Free energy of a spin-1/2 Heisenberg cluster on a 2×5 patch of the triangular lattice

Quantum spins a, b, c, d, e, f, g, h, i, j of size 1/2 have H = ΣJ S·S′ = a·b + a·g + d·e + d·j + f·g + i·j − (a·f + b·c + b·g + b·h + c·d + c·h + c·i + d·i + e·j + g·h + h·i). With ħ and Boltzmann's constant 1, bound F = −T ln Z at T = 1.

Bounds are rounded outwards (lower ones down, upper ones up), and the gaps between them come from the printed numbers.

There are 2¹⁰ = 1024 states. With X = S(S + 1) = 3/4, the means mₙ of Hⁿ over them are m₁ = 0, m₂ = ΣJ²XX′/3 = (6×(3/4)² + 11×(3/4)²)/3 = 51/16 and, with eight triangles, abg, afg, bch, bgh, cdi, chi, dej and dij, m₃ = (2/3)ΣΠ(JX) − ΣJ³XX′/6 = (2/3)(−8×27/64) − (−45/16)/6 = −57/32. Exact integer traces give the next ones as 6957/256, −11265/256, 1491807/4096, −8247603/8192.

Adding angular momenta, a·(b + g) ≥ −1, −a·f ≥ −1/4, −c·(b + i) ≥ −1/2, −g·(b + h) ≥ −1/2, −h·(b + c + i) ≥ −3/4, −d·(c + i) ≥ −1/2, d·(e + j) ≥ −1, −e·j ≥ −1/4, f·g ≥ −3/4 and i·j ≥ −3/4, so H ≥ −25/4. Likewise a·(b + g) ≤ 1/2, −a·f ≤ 3/4, −c·(b + d + h + i) ≤ 3/2, −(b·g + b·h + g·h) ≤ 3/4, d·(e + j) ≤ 1/2, −i·(d + h) ≤ 1, −e·j ≤ 3/4, f·g ≤ 1/4 and i·j ≤ 1/4, so H ≤ 25/4.

Z/1024 is the mean over the spectrum of φ(x) = exp(−x), whose derivatives alternate in sign. A Gauss, Radau or Lobatto rule replaces the spectrum by a few weighted nodes with the same first K moments. It fixes none, one or both of those two ends as nodes, and the others are the roots of an orthogonal polynomial. By Hermite's remainder it overestimates Z if it has a node at −25/4, and otherwise underestimates it.
K = 2: Radau gives (51/676) φ(−25/4) + (625/676) φ(51/100) ≈ 39.08 + 0.56, so F ≥ −10.612.
   Radau gives (625/676) φ(−51/100) + (51/676) φ(25/4) ≈ 1.540 + 0.0001, so F ≤ −7.363.
K = 3: Lobatto gives 0.04442 φ(−25/4) + 0.9185 φ(57/1148) + 0.03712 φ(25/4) ≈ 23.01 + 0.87 + 7×10⁻⁵, so F ≥ −10.105.
   Gauss, from the roots of 272x² + 152x − 867, gives 0.42269 φ(−2.0865) + 0.5773 φ(1.528) ≈ 3.405 + 0.125, so F ≤ −8.192.
K = 4: Radau, from the roots of 4404x² − 1811x − 11859, gives 0.012705 φ(−25/4) + 0.53101 φ(−1.4482) + 0.4563 φ(1.859) ≈ 6.581 + 2.260 + 0.071, so F ≥ −9.119.
   Radau, from the roots of 42832x² + 58112x − 119097, gives 0.32453 φ(−2.4786) + 0.6664 φ(1.122) + 0.009091 φ(25/4) ≈ 3.870 + 0.217 + 2×10⁻⁵, so F ≤ −8.339.
K = 5: Lobatto, from the roots of 2381656x² + 744738x − 6498879, gives 0.008498 φ(−25/4) + 0.43926 φ(−1.8156) + 0.5479 φ(1.503) + 0.004352 φ(25/4) ≈ 4.402 + 2.699 + 0.122 + 8×10⁻⁶, so F ≥ −8.909.
   Gauss, from the roots of x³ + 1.4444x² − 7.7186x − 2.8228, gives 0.131888 φ(−3.44637) + 0.5876 φ(−0.3485) + 0.2805 φ(2.350) ≈ 4.139 + 0.833 + 0.027, so F ≤ −8.540.
K = 6: Radau, from the roots of x³ + 0.08187x² − 7.158x + 0.8462, gives 0.0034505 φ(−25/4) + 0.21339 φ(−2.773) + 0.57109 φ(0.1186) + 0.21207 φ(2.573) ≈ 1.787 + 3.416 + 0.507 + 0.016, so F ≥ −8.677.
   Radau, from the roots of x³ + 2.38916x² − 6.43678x − 5.44973, gives 0.096980 φ(−3.7245) + 0.5410 φ(−0.7140) + 0.3607 φ(2.049) + 0.001318 φ(25/4) ≈ 4.020 + 1.105 + 0.046 + 3×10⁻⁶, so F ≤ −8.574.

Twenty traces took 0.8 s. Gaps are relative to −T ln 1024 − F, which is 1.68 at the last row's midpoint, and some odd K are skipped.
K | F ≥ | F ≤ | gap
6 | −8.677 | −8.574 | 6.1%
7 | −8.644 | −8.606 | 2.3%
8 | −8.6194 | −8.6110 | 0.50%
9 | −8.6164 | −8.6139 | 0.15%
10 | −8.61464 | −8.61421 | 0.026%
12 | −8.614397 | −8.614379 | 0.0011%
14 | −8.61438787 | −8.61438736 | 3.0×10⁻⁵%
For the lower bound at K = 6, the bond-by-bond floor −29/4 gives −8.725, and the floor −5.32 from a certified diagonalization gives −8.643.

The susceptibility has χT = tr M²e^(−H/T)/Z, with M = ΣSᶻ. The same rules bound that trace, on the spectrum weighted by M², and it is divided by the opposite bound on Z. The mean of M² over all states is ΣX/3 = 5/2, that of M²H is (2/9)ΣJXX′ = −5/8, and higher powers of H give 229/32, −983/128, 28261/512, −243105/2048. With K = 12:
T | F ≥ | F ≤ | χT ≥ | χT ≤
4 | −28.141 | −28.140 | 2.623 | 2.624
2 | −14.711 | −14.710 | 2.657 | 2.658
1 | −8.615 | −8.614 | 2.432 | 2.433
1/2 | −6.355 | −6.348 | 1.68 | 1.72
1/4 | −5.83 | −5.62 | 0.44 | 2.35